A Delsarte–Yudin test of the axes through an eigenspace embedding of the point graph of a generalized quadrangle of order (6, 4) as a ground state of 1/r⁴ on ℝP⁸³

N = 175 undirected axes in ℝ⁸⁴ act as classical particles. Two at an angle θ have the distance r = sin θ. The energy E sums 1/r⁴ over all 15225 pairs, and E₀ is its minimum. The candidate is the axes through the vertices of the point graph of a generalized quadrangle of order (6, 4), which is distance-regular with intersection array {30, 24; 1, 5}, projected on the eigenspace 5 of its adjacency matrix and normalized.

Bounds are rounded outwards (lower ones down, upper ones up). Unlike other decimals, differences from a bound (also as percentages) use its printed value.

A vertex has 30, 144 others at graph distances 1, 2. The eigenvalue equation for the inner products t_i at distance i reads 30t₁ = 5, 1 + 5t₁ + 24t₂ = 5t₁, so they are 1/6, −1/24. Their squares sum to 25/12 over all vertices, which confirms the dimension 175/(25/12) = 84. For axes these inner products are squared.

With t = cos²θ, a pair has f(t) = 1/(1 − t)². The zonal polynomials of ℝP⁸³ are P₁ = (84t − 1)/83, P₂ = (7568t² − 516t + 3)/7055, P₃ = (48576t³ − 7920t² + 264t − 1)/40919, … Decimals are calculated from unrounded values, and then rounded.
t | partners n | f | P₁ | P₂ | P₃
1/576 | 144 | 331776/330625 | −41/3984 | 8821/29258496 | −1.3815×10⁻⁵
1/36 | 30 | 1296/1225 | 4/249 | −89/114291 | 307/9943317
So E/N = ½ Σ n f = 88.12004. The candidate's structure factors S_k = 1 + Σ n P_k are S₁ = 0, S₂ = 36575/35856, S₃ = 0.99894, so it's a 1-design. Any configuration's S_k are sums of squares, and for h = Σ c_k P_k,
2E/N = 175c₀ − h(1) + Σ n (f − h) + Σ_(k≥1) c_k S_k.
A bound needs h ≤ f and c₁, c₂, … ≥ 0.

Interpolating f at its own 1/576, 1/576, 1/36, 1/36 gives Newton coefficients 331776/330625, 2.010453, 3.129537, 4.310927, and h = 1.025155 + 2.202169 P₁ + 3.447039 P₂ + 3.631399 P₃. It proves E₀/N ≥ 84.548, and misses the candidate by (c₂S₂ + c₃S₃)/2 ≈ 3.57.

With S₁ = 0 the 174 partners have the mean t = 13/2088, so Jensen's inequality suggests a tangent nearby. At t = 1/161, f = 25921/25600 and f′ = 2.037735, so the tangent is h = 1.024141 + 2.013476 P₁. The slack f − h = (25921/2048000)(t − 1/161)²(241 − 161t)/(1 − t)² is nonnegative on [0, 1). Hence E₀/N ≥ (175c₀ − h(1))/2 ≈ (175 × 1.024141 − 77763/25600)/2, and
88.0935 ≤ E₀/N ≤ 88.1201.

These bounds differ by 0.0266, which is 2.5% of the 1.07 saved over random positions. Of the slack, 16.6% comes from t = 1/576 and 83.4% from t = 1/36.